Choosing moments to bound the energy of a C₁₄H₁₄ non-Kekulé diradical with one hexagon in the Hubbard model

The molecule is C₁₄H₁₄, with the SMILES [CH2]C(=C)C=CC=C1C([CH2])=CC=CC1=C. Its 14 carbons, numbered in that order, have one π orbital each, and the 14 bonds are 1–2–3, 4–5–6–7–8–9, 10–11–12–13–14, 2–4, 7–13 and 8–10. The Hamiltonian is H = −t Σ hᵢⱼ + U Σ nᵢ↑nᵢ↓, where hᵢⱼ = Σσ (c†ᵢσ cⱼσ + h.c.) hops along a bond. Here t = 1 and U = 8, so energies are in units of t.

E₀ is the lowest energy of this finite lattice model with 14 π electrons. Which of 10 families of constraints raise a lower bound on it most?

Bounds are rounded outwards (lower ones down, upper ones up). Unless stated otherwise, gaps and percentages come from the printed numbers.

The Hückel levels are ±2.301, ±1.898, ±1.414 (twice), ±1, ±0.324 and 0 (twice), so 14 free electrons leave an open shell, with two in the two orbitals at 0, at a total of −16.70. With the interaction, the best determinant found, which breaks spin symmetry with |n↑ − n↓| up to 0.97, gives E₀ ≤ −3.430, and a matrix-product state of bond dimension 200 gives E₀ ≤ −4.427. Their difference, 0.997, serves as the correlation energy.

A ground state makes the matrix ⟨A†B⟩ positive semidefinite for A, B in any list of operators, and has ⟨A†(Σnᵢ − 14)⟩ = 0, so the least ⟨H⟩ under these conditions is a lower bound. The first list has 1, cᵢσ, nᵢ, nᵢ↑nᵢ↓, cᵢ↑cᵢ↓, the spins Sᵢ and their adjoints. Averaging over spin rotations, particle–hole conjugation and the four permutations of the atoms that preserve H leaves 245 unknown moments, and the bound is −16.702, which up to rounding is no better than dropping the interaction. No state has the optimal moments found. They make atom 2 empty, single and double with probabilities p₀ = 0.000, p₁ = 1.000 and p₂ = 0.000, for which Cauchy–Schwarz limits √(⟨h₁₂⟩² + ⟨h₂₃⟩² + ⟨h₂₄⟩²) to √(8p₁)(√p₀ + √p₂) = 0.00, yet they have √(1.277² + 1.277² + 0.841²) = 1.99.

At atom 2 the equations of motion are
  [c₂↑, H] = −c₁↑ − c₃↑ − c₄↑ + 8n₂↓c₂↑,
  [n₂↓c₂↑, H] = 8n₂↓c₂↑ − (n₂↓c₁↑ − S⁻₂c₁↓ + c†₁↓c₂↑c₂↓) − (n₂↓c₃↑ − S⁻₂c₃↓ + c†₃↓c₂↑c₂↓) − (n₂↓c₄↑ − S⁻₂c₄↓ + c†₄↓c₂↑c₂↓).
They suggest some of these 10 candidates, each taken together with adjoints, spin-rotated images and i ↔ j:
- Hubbard operators: nᵢ↓cᵢ↑ on the 14 atoms
- bond hops: c†ᵢσ cⱼσ′ on the 14 bonds
- bond pairs: cᵢσ cⱼσ′ on the 14 bonds
- spin-dressed electrons: Sᶻᵢcⱼ↑ + S⁻ᵢcⱼ↓ on the 14 bonds
- charge-dressed electrons: nᵢcⱼ↑ on the 14 bonds
- exchange operators: Sᵢ·Sⱼ on the 14 bonds
- spin-dressed Hubbard operators: Sᶻᵢ(nⱼ↓ − ½)cⱼ↑ + S⁻ᵢ(nⱼ↑ − ½)cⱼ↓ on the 14 bonds
- distant spin dressings: Sᶻᵢcₖ↑ + S⁻ᵢcₖ↓ on the 18 pairs i, k two bonds apart
- distant pairs: cᵢσ cₖσ′ on the 18 pairs i, k two bonds apart
- three-site operators: the spin-½ parts of c†cc, one factor per atom, on the 18 connected triples

Each round tries every candidate left. The table gives the share of the remaining gap that it closes, and the best is kept. A row ends when its family is kept, and too large means over 3500 moments. We stop after six rounds. Figures for sets whose bounds aren't printed use unrounded values.

candidate | round 1 | round 2 | round 3 | round 4 | round 5 | round 6
Hubbard operators | 88%
bond hops | 86% | 4% | 14% | 1% | 1% | 3%
bond pairs | 69% | 0% | 0% | 0% | 0% | 0%
spin-dressed electrons | 0% | 55%
charge-dressed electrons | 80% | 20% | 2% | 4% | 4%
exchange operators | 0% | 0% | 0% | 0% | 0.4% | 0.4%
spin-dressed Hubbard operators | 0% | 49% | 22% | 44%
distant spin dressings | 0% | 20% | 57%
distant pairs | 0% | 0% | 42% | 0% | 0% | 0%
three-site operators | 0% | 10% | 54% | too large | too large | too large

round | added | moments | largest block | seconds for the kept set | E₀ ≥ | gap/correlation energy
1 | Hubbard operators | 318 | 20 | 0.2 | −5.934 | 151%
2 | spin-dressed electrons | 568 | 38 | 0.4 | −5.102 | 68%
3 | distant spin dressings | 1103 | 59 | 1.2 | −4.717 | 29%
4 | spin-dressed Hubbard operators | 1655 | 77 | 3.1 | −4.589 | 16%
5 | charge-dressed electrons | 2331 | 95 | 8.9 | −4.582 | 16%
6 | bond hops | 2547 | 95 | 12 | −4.577 | 15%

The spin-dressed electrons work together with the Hubbard operators: they raise the bound by under 0.001 in round 1, but by 0.832 in round 2. Once the Hubbard operators are in, the gain from bond hops falls from 10.530 to 0.060. Leaving one family out of the final set multiplies its gap by 3.0 (Hubbard operators), 1.86 (spin-dressed electrons), 2.7 (distant spin dressings), 1.84 (spin-dressed Hubbard operators), 1.07 (charge-dressed electrons) and 1.03 (bond hops).

Here are some uncertified moments of the optima found, beside the symmetry-averaged trial state's. Spin correlations are left out where the energy needn't fix them yet.

moment | round 1 | round 2 | round 6 | trial state
⟨n₁↑n₁↓⟩ | 0.021 | 0.020 | 0.020 | 0.020
⟨n₂↑n₂↓⟩ | 0.059 | 0.053 | 0.050 | 0.049
⟨n₄↑n₄↓⟩ | 0.039 | 0.038 | 0.037 | 0.035
⟨n₅↑n₅↓⟩ | 0.042 | 0.040 | 0.039 | 0.038
⟨n₆↑n₆↓⟩ | 0.040 | 0.039 | 0.039 | 0.037
⟨h₁₂⟩ | 0.763 | 0.662 | 0.621 | 0.633
⟨h₂₄⟩ | 0.700 | 0.613 | 0.527 | 0.468
⟨h₄₅⟩ | 0.770 | 0.734 | 0.723 | 0.727
⟨h₅₆⟩ | 0.766 | 0.675 | 0.595 | 0.547
⟨h₆₇⟩ | 0.723 | 0.703 | 0.701 | 0.675
⟨S₁·S₂⟩ | – | −0.459 | −0.396 | −0.414
⟨S₂·S₄⟩ | – | −0.405 | −0.287 | −0.235
⟨S₄·S₅⟩ | – | −0.525 | −0.501 | −0.509
⟨S₅·S₆⟩ | – | −0.461 | −0.369 | −0.321

The mean occupations per one-electron orbital, each rounded on its own, are:

level | round 1 | round 2 | round 6 | trial state
−2.301 | 1.755 | 1.666 | 1.625 | 1.607
−1.898 | 1.688 | 1.605 | 1.562 | 1.549
−1.414 | 1.577 | 1.528 | 1.494 | 1.468
−1.000 | 1.447 | 1.423 | 1.388 | 1.371
−0.324 | 1.160 | 1.193 | 1.178 | 1.187
0.000 | 1.000 | 1.000 | 1.000 | 1.000
0.324 | 0.840 | 0.807 | 0.822 | 0.813
1.000 | 0.553 | 0.577 | 0.612 | 0.629
1.414 | 0.423 | 0.472 | 0.506 | 0.532
1.898 | 0.312 | 0.395 | 0.438 | 0.451
2.301 | 0.245 | 0.334 | 0.375 | 0.393

With the multipliers checked in interval arithmetic, the families kept give −4.577 ≤ E₀ ≤ −4.427. For other values of U, here is the bracket with the first list and Hubbard operators, and the share of it that one more family closes. Families that would need 1800 moments or more in the original model are left out.

U | 1 | 2 | 4 | 16
E₀ ≤ | −13.671 | −11.199 | −7.726 | −2.307
E₀ ≥ | −14.082 | −12.062 | −9.167 | −3.327
bond hops | 0.5% | 3% | 5% | 2%
bond pairs | 0% | 0% | 0% | 0%
spin-dressed electrons | 55% | 56% | 55% | 58%
charge-dressed electrons | 13% | 16% | 19% | 16%
exchange operators | 0% | 0% | 0% | 0%
spin-dressed Hubbard operators | 13% | 18% | 27% | 60%
distant spin dressings | 51% | 42% | 31% | 10%
distant pairs | 0% | 0% | 0% | 0%